Two-electron density-matrix bounds for 1,2-difluoroethane (FCH₂CH₂F), (12e, 12o)

The model geometry is C2h, with these bond lengths in Å: C1–F1, C2–F2 1.37; C1–C2 1.53; C1–H1, C1–H2, C2–H3, C2–H4 1.09. Angles: F1–C1–C2 109°, H1–C1–C2 111°. Dihedrals: H1–C1–C2–F2 −62°, F1–C1–C2–F2 180°. H is the Coulomb Hamiltonian of 12 electrons in the 12 natural orbitals of a ¹Ag CASSCF/cc-pVDZ solution, with 11 inner orbitals (5 ag, 1 bg, 1 au, 4 bu) kept full. This finite model is defined by its integrals in double precision, and its lower bounds say nothing about the continuum.

Orbitals (C2h labels; main atomic weights):
1 (bu): σ(C–F, C–H); H 1s 38%, C 2s 36%
2 (ag): σ(C–F, C–H); H 1s 42%, C 2p 27%, C 2s 23%
3 (au): σ(C–H); C 2p 61%, H 1s 38%
4 (bg): σ(C–H); H 1s 50%, C 2p 49%
5 (bu): σ(C–F); F 2p 61%, C 2p 32%
6 (ag): σ(C–F); F 2p 65%, C 2p 26%
7 (bu): σ*(C–F); C 2p 38%, F 2p 24%, C 2s 20%
8 (ag): σ*(C–F); C 2p 32%, C 2s 28%, F 2p 17%
9 (au): σ*(C–H); H 1s 59%, C 2p 32%
10 (bu): σ*(C–C, C–H); H 1s 54%, C 2p 21%
11 (bg): σ*(C–H); H 1s 48%, C 2p 46%
12 (ag): σ*(C–F, C–H); C 2p 42%, H 1s 37%

The determinant Φ with occupations |222222000000⟩ lies at −276.9381 hartree. E is H's lowest singlet eigenvalue, in millihartree (mEh) from there, and −E will be called the correlation energy. How closely does each positivity condition bound E, and what does it forbid?

Energy bounds are rounded outwards (lower ones down, upper ones up). The gaps and percentages that follow come from the printed numbers, and are rounded down where marked ≥.

⟨H⟩ is linear in the one- and two-electron density matrices (the moments), so its minimum under conditions that every state obeys is a lower bound, here certified in interval arithmetic. The minimizing moments are called the optimum. With annihilators a, occupations n = a†a and their total N, ⟨B†B⟩ ≥ 0 for any linear combination B of monomials aa (D), a†a† (Q) or a†a (G). For aaa (T1) or a†aa (T2), the three-electron terms cancel in ⟨B†B + BB†⟩ ≥ 0. The moments are spin-invariant, and obey the sum rules ⟨X(N − 12)⟩ = ⟨XS_z⟩ = 0 for X = 1 or a†a. So the 12 electrons form 21 singlet and 45 triplet pairs, as do the 12 holes. The 1,446 distinct moments fill blocks of these sizes.
operators | Ag | Bg | Au | Bu
D, Q, spin 0 | 26 | 16 | 16 | 20
D, Q, spin 1 | 14 | 16 | 16 | 20
G, spin 0 | 40 | 32 | 32 | 40
G, spin 1 | 40 | 32 | 32 | 40
T1, spin 1/2 | 148 | 138 | 138 | 148
T1, spin 3/2 | 52 | 58 | 58 | 52
T2, spin 1/2 | 448 | 416 | 416 | 448
T2, spin 3/2 | 200 | 196 | 196 | 200

H couples Φ by V = 183 mEh to a function with occupations |222211110000⟩ that lies Δ = 2751 above it, so those two alone reach about Δ/2 − √(V² + Δ²/4) = −12. Full CI (57,008 ¹Ag functions) gives a state Ψ with the leading weights |222222000000⟩ 0.939, |222211110000⟩ 0.0074, |221122001010⟩ 0.0042, |222220200000⟩ 0.0030, |222202200000⟩ 0.0024, |112222000101⟩ 0.0019 and occupations 1.983, 1.983, 1.980, 1.977, 1.976, 1.975, 0.027, 0.023, 0.020, 0.019, 0.019, 0.018. Ψ proves E ≤ −128.0625 and is numerically exact, so a lower bound's gap to that is its own slack. Among cheaper upper bounds, CISD (193 functions) gives −121.5, CISDT (1,523 functions) gives −121.9 and CISDTQ (7,174 functions) gives −127.892.

In the ladder, Pauli caps each spin orbital at one electron. An eigenvalue is the least value of a condition's mean square over B with coefficients of norm 1, and the last column has those below −10⁻⁵ of the next two conditions, at each optimum.
conditions | E ≥ | gap | gap over −E | seconds | eigenvalues
D | −10995 | 10866.9375 | 8486% | 1.4 | Q −5.0, G −30
D+Pauli | −8300 | 8171.9375 | 6381% | 1.4 | Q −1.0, G −10
DQ | −3109 | 2980.9375 | 2328% | 1.3 | G −5.0, T1 −0.50
DG | −141.38 | 13.3175 | 10% | 2.0 | Q −0.022, T1 −0.022
DQG | −138.17 | 10.1075 | 7.9% | 2.0 | T1 −0.0062, T2 −0.013
DQG+T1 | −130.34 | 2.2775 | 1.8% | 8.9 | T2 −0.0071
DQG+T2 | −128.2012 | 0.1387 | 0.11% | 64 | –
DQG+T1+T2 | −128.2012 | 0.1387 | 0.11% | 70 | –

D alone lets orbital 6 [σ(C–F)] hold 3.30 electrons, and Pauli closes 25% of the D gap.

The D+Pauli optimum violates Q, for example on orbitals 3 [σ(C–H)] and 5 [σ(C–F)]. For B = a†₃↑a†₅↑, B†B = (1−n₃↑)(1−n₅↑) = 1 − n₃↑ − n₅↑ + n₃↑n₅↑ has the rounded mean 0.000 in Ψ, but −0.967 in that optimum. In all, Q closes 64% of the D+Pauli gap. Imposing this inequality alone gives E ≥ −8219, or 1.6% of the gain from Q. All of Q on these 2 orbitals gives E ≥ −8214, or 1.7% of that gain.

The DQ optimum violates G, for example on orbitals 10 [σ*(C–C, C–H)] and 11 [σ*(C–H)]. For B = a†₁₀↑a₁₁↑, B†B = (1−n₁₀↑)n₁₁↑ = n₁₁↑ − n₁₀↑n₁₁↑ has the mean 0.009 in Ψ, but −1.799 in that optimum. In all, G closes 99.7% of the DQ gap. Imposing this inequality alone gains next to nothing. All of G on these 2 orbitals gains next to nothing.

The DG optimum violates Q, for example on orbitals 4 [σ(C–H)], 6 [σ(C–F)] and 7 [σ*(C–F)]. Take B₁ = a†₇↑a†₇↓, B₂ = a†₄↑a†₄↓ and B₃ = a†₆↑a†₆↓.
rounded mean of | Ψ | DG
B₁†B₁ = (1−n₇↑)(1−n₇↓) = 1 − n₇↑ − n₇↓ + n₇↑n₇↓ | 0.9801 | 0.9799
B₂†B₂ = (1−n₄↑)(1−n₄↓) = 1 − n₄↑ − n₄↓ + n₄↑n₄↓ | 0.0036 | 0.0071
B₃†B₃ = (1−n₆↑)(1−n₆↓) = 1 − n₆↑ − n₆↓ + n₆↑n₆↓ | 0.0057 | 0.0046
B₁†B₂ = a₇↓a₇↑a†₄↑a†₄↓ = a†₄↑a†₄↓a₇↓a₇↑ | −0.0038 | −0.0187
B₁†B₃ = a₇↓a₇↑a†₆↑a†₆↓ = a†₆↑a†₆↓a₇↓a₇↑ | −0.0556 | −0.0653
B₂†B₃ = a₄↓a₄↑a†₆↑a†₆↓ = a†₆↑a†₆↓a₄↓a₄↑ | 0.0007 | −0.0055
For B = B₁ + 5B₂ + 8B₃, the last column gives ⟨B†B⟩ = 0.9799 + 25×0.0071 + 64×0.0046 − 10×0.0187 − 16×0.0653 − 80×0.0055 = −0.2200, against 0.5633 in Ψ. In all, Q closes 24% of the DG gap. Imposing this 3×3 block alone gains next to nothing. All of Q on these 3 orbitals gains next to nothing.

The DQG optimum violates T1, for example on orbitals 1 [σ(C–F, C–H)], 11 [σ*(C–H)] and 12 [σ*(C–F, C–H)]. For B = a₁₂↑a₁₁↑a₁↓ (braces are anticommutators), {B†, B} = n₁↓n₁₁↑n₁₂↑ + (1−n₁↓)(1−n₁₁↑)(1−n₁₂↑) = 1 − n₁↓ − n₁₁↑ − n₁₂↑ + n₁↓n₁₁↑ + n₁↓n₁₂↑ + n₁₁↑n₁₂↑ has the mean 0.0053 in Ψ, but −0.0017 in that optimum. In all, T1 closes 77% of the DQG gap. Imposing this inequality alone gains next to nothing. All of T1 on these 3 orbitals gains next to nothing.

The DQG optimum violates T2, for example on orbitals 1 [σ(C–F, C–H)], 3 [σ(C–H)], 5 [σ(C–F)], 11 [σ*(C–H)] and 12 [σ*(C–F, C–H)]. Take B₁ = a†₅↓a₁₁↓a₁↑ and B₂ = a†₃↓a₁₂↓a₁↑.
rounded mean of | Ψ | DQG
{B₁†, B₁} = n₁↑(1−n₅↓)n₁₁↓ + (1−n₁↑)n₅↓(1−n₁₁↓) = n₅↓ − n₁↑n₅↓ + n₁↑n₁₁↓ − n₅↓n₁₁↓ | 0.0065 | 0.0019
{B₂†, B₂} = n₁↑(1−n₃↓)n₁₂↓ + (1−n₁↑)n₃↓(1−n₁₂↓) | 0.0060 | 0.0003
{B₁†, B₂} = −[n₁↑ + (1−n₁↑)]a†₃↓a†₁₁↓a₁₂↓a₅↓ = −a†₃↓a†₁₁↓a₁₂↓a₅↓ | −0.0003 | −0.0016
In the last column the cross term's size exceeds the Cauchy–Schwarz limit √(0.0019×0.0003) = 0.0008. For B = B₁ + B₂, ⟨B†B + BB†⟩ = 0.0019 + 0.0003 − 2×0.0016 = −0.0010, against 0.0119 in Ψ. In all, T2 closes 99% of the DQG gap. Imposing this 2×2 block alone gains next to nothing. All of T2 on these 5 orbitals gains next to nothing.

T2 closes 94% of the DQG+T1 gap. Its eigenvalue −0.0071 at that optimum belongs to B = 0.29 a†₇↓a₈↓a₆↑ + 0.29 a†₇↑a₈↑a₆↑ − 0.27 a†₅↓a₆↓a₆↑ + 0.24 a†₆↓a₆↑a₅↓ + 0.24 a†₈↑a₇↑a₆↑ + …

The optima's moments, here and above, are uncertified. In this selection, n with no arrow counts both spins, and S is an orbital's spin.
rounded mean of | Ψ | DQG+T1+T2 | DQG+T1 | DQG | DQ
n₁ | 1.983 | 1.983 | 1.983 | 1.980 | 1.000
n₂ | 1.983 | 1.982 | 1.982 | 1.980 | 1.000
n₃ | 1.980 | 1.980 | 1.980 | 1.979 | 1.000
n₄ | 1.977 | 1.977 | 1.975 | 1.975 | 1.000
n₅ | 1.976 | 1.976 | 1.976 | 1.975 | 1.000
n₆ | 1.975 | 1.974 | 1.974 | 1.973 | 1.000
n₇ | 0.027 | 0.027 | 0.028 | 0.028 | 1.000
n₈ | 0.023 | 0.023 | 0.023 | 0.023 | 1.000
n₉ | 0.020 | 0.020 | 0.021 | 0.023 | 1.000
n₁₀ | 0.019 | 0.019 | 0.020 | 0.021 | 1.000
n₁₁ | 0.019 | 0.019 | 0.019 | 0.022 | 1.000
n₁₂ | 0.018 | 0.018 | 0.019 | 0.021 | 1.000
a†₇↑a†₇↓a₆↓a₆↑ | −0.056 | −0.056 | −0.060 | −0.066 | 0.003
a†₇↑a†₇↓a₅↓a₅↑ | −0.050 | −0.050 | −0.050 | −0.051 | −0.003
a†₈↑a†₈↓a₆↓a₆↑ | −0.038 | −0.038 | −0.037 | −0.034 | −0.002
S₅·S₆ | −0.007 | −0.007 | −0.007 | −0.006 | 1.139
S₇·S₈ | −0.007 | −0.007 | −0.006 | −0.005 | 1.248

So −128.2012 ≤ E ≤ −128.0625. CISD provably holds at least 121.5/138.17 ≥ 87.9% of the correlation energy by DQG, and 121.5/128.2012 ≥ 94.7% by DQG+T1+T2.